Temple's bound for H₆⁵⁺ as an uneven chain

Nuclei 1–6, each of charge 1, are fixed on the z axis at 0, 0.8, 2, 3.2, 4.4 and 5.6. An electron in ℝ³, at distances r₁, …, r₆ from them, has H = −½Δ − 1/r₁ − … − 1/r₆ in atomic units. We enclose its ground energy E from a trial function's mean ⟨H⟩ and variance σ².

Bounds are rounded outwards (lower ones down, upper ones up), and gaps come from the printed numbers. Each basis's ⟨H⟩ and Eckart's numerator are rounded up, and ρ and Eckart's denominator down.

The point group is C∞v, and no two sites are equivalent. The distances, which the sums use unrounded, are
site | to 1 | to 2 | to 3 | to 4 | to 5 | to 6 | others' charge/distance, summed | ⟨H⟩ in its 1s orbital
1 | 0 | 0.8 | 2 | 3.2 | 4.4 | 5.6 | 2.47 | −2.48
2 | 0.8 | 0 | 1.2 | 2.4 | 3.6 | 4.8 | 2.99 | −2.85
3 | 2 | 1.2 | 0 | 1.2 | 2.4 | 3.6 | 2.86 | −2.99
4 | 3.2 | 2.4 | 1.2 | 0 | 1.2 | 2.4 | 2.81 | −2.95
5 | 4.4 | 3.6 | 2.4 | 1.2 | 0 | 1.2 | 2.59 | −2.74
6 | 5.6 | 4.8 | 3.6 | 2.4 | 1.2 | 0 | 1.91 | −2.24

The ground state has no node, so the group leaves it unchanged, and all trial functions below are invariant too. If ρ is at most the next level of that symmetry, then ⟨(H−E)(H−ρ)⟩ ≥ 0, so E ≥ ⟨H⟩ − σ²/(ρ − ⟨H⟩) once ⟨H⟩ < ρ. Birman–Schwinger with N Sturmian shells on each of the 6 sites and a bounded tail certifies these floors under the first three such levels:
N | lowest | second | third | time
2 | −4.43 | −4.15 | −3.90 | 20 ms
4 | −3.55 | −3.26 | −2.85 | 20 ms
6 | −3.41 | −3.08 | −2.62 | 30 ms
8 | −3.39 | −3.04 | −2.57 | 60 ms
12 | −3.38 | −3.02 | −2.54 | 0.2 s
20 | −3.370 | −3.011 | −2.529 | 1.9 s
So take ρ = −3.02.

As a first trial function u, add up
3e^(−2r₁²);
e^(−0.25r₂²) + 8e^(−2r₂²);
2e^(−0.25r₃²) + 10e^(−2r₃²);
e^(−0.25r₄²) + 8e^(−2r₄²);
4e^(−2r₅²);
e^(−2r₆²).
With T = −½Δ and V = T − H, normalized u has ⟨T⟩ = 1.028, ⟨V⟩ = 4.319, ‖Tu‖² = 3.33, 2⟨Tu,Vu⟩ = 12.64 and ⟨V²⟩ = 21.31. So ⟨H⟩ is in [−3.292, −3.291] and σ² = ‖Hu‖² − ⟨H⟩² ≈ 3.33 − 12.64 + 21.31 − 10.83, from unrounded integrals, is at most 1.17, which gives E ≥ −3.292 − 1.17/0.271 ≥ −7.61.

Now give each site Gaussians with exponents 0.05×2.5ʲ, j = 0–31 for s, 1–10 for p, 1–6 for d and 2–4 for f, and keep their combinations of that symmetry; the interval integrals take 14 s. Temple uses the Ritz vector, and Lehmann's bound is Temple's maximized over the basis, which grows in j or in angular momentum, whichever gives the smaller σ². The split is the percentage of σ² within 0.08 of a site, from 0.08 to 0.8, and beyond 0.8 (uncertified).
basis | size | ⟨H⟩ | σ² ≤ | split | Temple | Lehmann | its gap/(−E)
s, j≤3 | 24 | −3.298 | 0.965 | 37/53/10 | −6.77 | −6.56 | 97%
s, j≤6 | 42 | −3.367 | 0.438 | 85/14/1 | −4.63 | −4.53 | 35%
s, j≤10 | 66 | −3.368 | 0.0893 | 88/11/1 | −3.63 | −3.62 | 7.5%
s, j≤15 | 96 | −3.3684 | 0.0192 | 46/49/5 | −3.424 | −3.419 | 1.5%
sp, j≤15 | 156 | −3.3689 | 0.0111 | 75/21/4 | −3.401 | −3.400 | 0.92%
sp, j≤20 | 186 | −3.36891 | 0.00368 | 24/64/12 | −3.3795 | −3.3789 | 0.30%
spd, j≤20 | 222 | −3.36907 | 0.000859 | 98/2/<1 | −3.3716 | −3.3715 | 0.072%
spd, j≤25 | 252 | −3.369076 | 0.000106 | 81/14/5 | −3.36938 | −3.36938 | 0.0090%
spd, j≤31 | 288 | −3.3690766 | 2.65×10⁻⁵ | 25/54/21 | −3.369153 | −3.369148 | 0.0021%
spdf, j≤31 | 306 | −3.3690767 | 2.63×10⁻⁵ | 25/55/20 | −3.369153 | −3.369147 | 0.0021%
In the last row Temple's bound is 2.63×10⁻⁵/0.349 ≈ 7.5×10⁻⁵ under ⟨H⟩, and beats the Sturmian floor −3.370.

Raising the top exponent from 4.5×10⁶ to 4.4×10⁸ divides σ² by 8.1 and lifts Temple's bound by 0.0022, while the unrounded ⟨H⟩ moves by less than 10⁻⁹. A missing cusp costs variance in proportion to (charge × ψ)² at the site. The best ψ has |ψ| = 0.27 at {1}, |ψ| = 0.50 at {2}, |ψ| = 0.60 at {3}, |ψ| = 0.49 at {4}, |ψ| = 0.25 at {5} and |ψ| = 0.066 at {6}, which, counting every site, predicts shares of 7%, 25%, 37%, 24%, 6% and 1% (rounded to total 100%); within 0.08 of the sites, the row spd, j≤20 has 8%, 25%, 36%, 24%, 6% and <1%.

Leaving out some of the 306 functions moves the two unrounded bounds as follows:
left out | ⟨H⟩ rises by | Lehmann falls by
j>10 | 6.3×10⁻⁶ | 0.22
exponents up to 0.125 | 3.7×10⁻⁶ | 5.3×10⁻⁵
p | 5.3×10⁻⁵ | 0.0044
d | 2.9×10⁻⁵ | 0.0018
f | 3.0×10⁻⁸ | 1.2×10⁻⁶
those on {1} | 0.0011 | 0.0045
those on {2} | 0.0046 | 0.0094
those on {3} | 0.012 | 0.33
those on {4} | 0.0078 | 0.017
those on {5} | 0.0021 | 0.0029
those on {6} | 0.00015 | 0.0010

The second level's floor from N = 2, −4.15, is under E itself and can't serve as ρ. With ρ = −3.26 from N = 4, Temple's last gap would be 0.00024 in place of 7.5×10⁻⁵. Lehmann's method with two levels under ρ = −2.53 gives E ≥ −3.369106. Its floor for the second level of this symmetry, with the second Ritz value, puts that level in [−3.009295, −3.009223], which is [0.35978, 0.35989] above E. By Eckart's inequality, at most (⟨H⟩ − E)/(ρ − E) ≤ 3.0×10⁻⁵/0.349 ≤ 8.6×10⁻⁵ of the last Ritz vector's squared norm lies outside the true state. Altogether −3.369106 ≤ E ≤ −3.3690767.